Quantum bond vibrations in chrysene, C₁₈H₁₂

In a Su–Schrieffer–Heeger model without Coulomb terms, 18 π electrons in all, each of spin ½, move on 18 carbon atoms, bonded along 1–2–3–4–5–6–1, 4–10–11–12–13–14–15–16–17–18–9–10, 5–7–8–9, 13–18. The one-electron matrix h has −t on each of the 21 bonds, and each t is the coordinate of its own untruncated oscillator, with the potential (t − 1)²/κ and the quantum ω. In units of an unstrained bond's hopping, κ = 0.6 and ω = 0.05. Enclose the ground energy E, counted from the free oscillators' zero-point energy.

Bounds are rounded outwards (lower ones down, upper ones up), and both terms of a bond's energy are rounded so as to lower it. The tables' gaps come from the printed numbers.

At t = 1, det(x + h) = (x⁹ − x⁸ − 10x⁷ + 8x⁶ + 32x⁵ − 21x⁴ − 39x³ + 22x² + 15x − 8)(x⁹ + x⁸ − 10x⁷ − 8x⁶ + 32x⁵ + 21x⁴ − 39x³ − 22x² + 15x + 8). The occupied Hückel levels are −2.499, −2.167, −1.701, −1.540, −1.286, −1.216, −0.875, −0.792, −0.520, which give −25.192. A Lewis structure that doubles 1–6, 2–3, 4–5, 7–8, 9–18, 10–11, 12–13, 14–15, 16–17, at t = 1.6, gives E ≤ −9·2.6 = −23.4.

At any geometry the electrons' energy is at least −tr|X|, with X = h − μ, and tr|X| ≤ tr(A + XA⁻¹X)/2 for every matrix A > 0. That is quadratic in the t's, so H lies above a set of softened harmonic oscillators. For μ = 0 and a diagonal A, each atom adds −A/2. A bond gains −ct², with c the mean of 1/A on its two atoms, and its ground energy is −c/(1 − κc) + (ω/2)(√(1 − κc) − 1).
A = 2.1, as in McClelland's bound, gives E ≥ −18·1.05 − 21(0.6667 + 0.0039) = −32.9826. Better, take A = 2 on the twelve atoms with two bonds and 2.4 on the six atoms with three bonds:
eight bonds of type 2–2: c = 1/2, 1 − κc = 7/10, energy −0.7143 − 0.0041
eight bonds of type 2–3: c = 11/24, 1 − κc = 29/40, energy −0.6322 − 0.0038
five bonds of type 3–3: c = 5/12, 1 − κc = 3/4, energy −0.5556 − 0.0034
So E ≥ −(12·2 + 6·2.4)/2 − 8·0.7184 − 8·0.636 − 5·0.559 = −32.8302.

From above, relaxing the bonds to t = 1 + κp, with p the bond order, moves the levels to −3.34, −2.94, −2.35, −2.12, −1.75, −1.63, −1.25, −1.08, −0.78, at an elastic cost of 4.656. From the unrounded levels, that determinant gives E ≤ −29.834, and mixing in states with one phonon and one electron–hole pair gives E ≤ −29.863 (40 ms). The unrounded levels' HOMO–LUMO gap goes from 1.040 to 1.564. The tables give upper minus lower bound relative to the upper bound's gain over Hückel, here 4.671. The choice A = |X|, with μ at the Fermi level, makes the inequality exact at one geometry. At the relaxed one its diagonal is 1.86, 1.85, 1.81, 2.11, 2.14, 1.80, 1.79, 1.81, 2.08, 2.08, 1.81, 1.79, 2.14, 1.80, 1.86, 1.85, 1.81, 2.11. The first two rows are worked above, and each later bound is a separate certificate with a full matrix A.
A | E ≥ | gap
a number | −32.9826 | 67%
by number of bonds | −32.8302 | 64%
|X| with every t ≈ 1.36 | −30.003 | 3.0%
|X| at the relaxed geometry | −29.946 | 1.8%
optimized (10 ms) | −29.946 | 1.8%

At the relaxed geometry the comparison potential touches the true one and is convex, so for classical nuclei that geometry is the global minimum (to 10⁻⁶ in energy). The optimized A leaves frequencies of 0.72 to 0.86 times ω. Against the determinant it loses 0.112, 0.37% of that in the potential's minimum and 99.63% in zero-point energy, while the phonon admixture gains 0.029. Uncertified:
bonds | Hückel p | relaxed t | mean t in the lower bound
1–2, 15–16 | 0.62 | 1.36 | 1.36
1–6, 14–15 | 0.71 | 1.44 | 1.43
2–3, 16–17 | 0.71 | 1.43 | 1.43
3–4, 17–18 | 0.58 | 1.34 | 1.34
4–5, 13–18 | 0.54 | 1.33 | 1.33
4–10, 9–18 | 0.48 | 1.28 | 1.28
5–6, 13–14 | 0.57 | 1.34 | 1.34
5–7, 12–13 | 0.52 | 1.30 | 1.30
7–8, 11–12 | 0.75 | 1.47 | 1.47
8–9, 10–11 | 0.54 | 1.31 | 1.31
9–10 | 0.57 | 1.36 | 1.36

one change | range of relaxed t | E ≥, relaxed A | E ≥, optimized A | E ≤ | gap
ω = 0.03 | as above | −29.902 | −29.902 | −29.852 | 1.1%
ω = 0.3 | as above | −30.503 | −30.489 | −29.992 | 10%
ω = 0.5 | as above | −30.949 | −30.911 | −30.078 | 17%
ω = 1 | as above | −32.063 | −31.925 | −30.250 | 33%
κ = 0.1 | 1.05 to 1.08 | −25.987 | −25.987 | −25.970 | 2.2%
κ = 0.2 | 1.09 to 1.15 | −26.780 | −26.779 | −26.748 | 2.0%
κ = 0.3 | 1.14 to 1.23 | −27.572 | −27.572 | −27.527 | 1.9%
κ = 1.2 | 1.53 to 1.97 | −34.696 | −34.695 | −34.552 | 1.5%
κ = 1.5 | 1.65 to 2.23 | −37.076 | −37.075 | −36.905 | 1.5%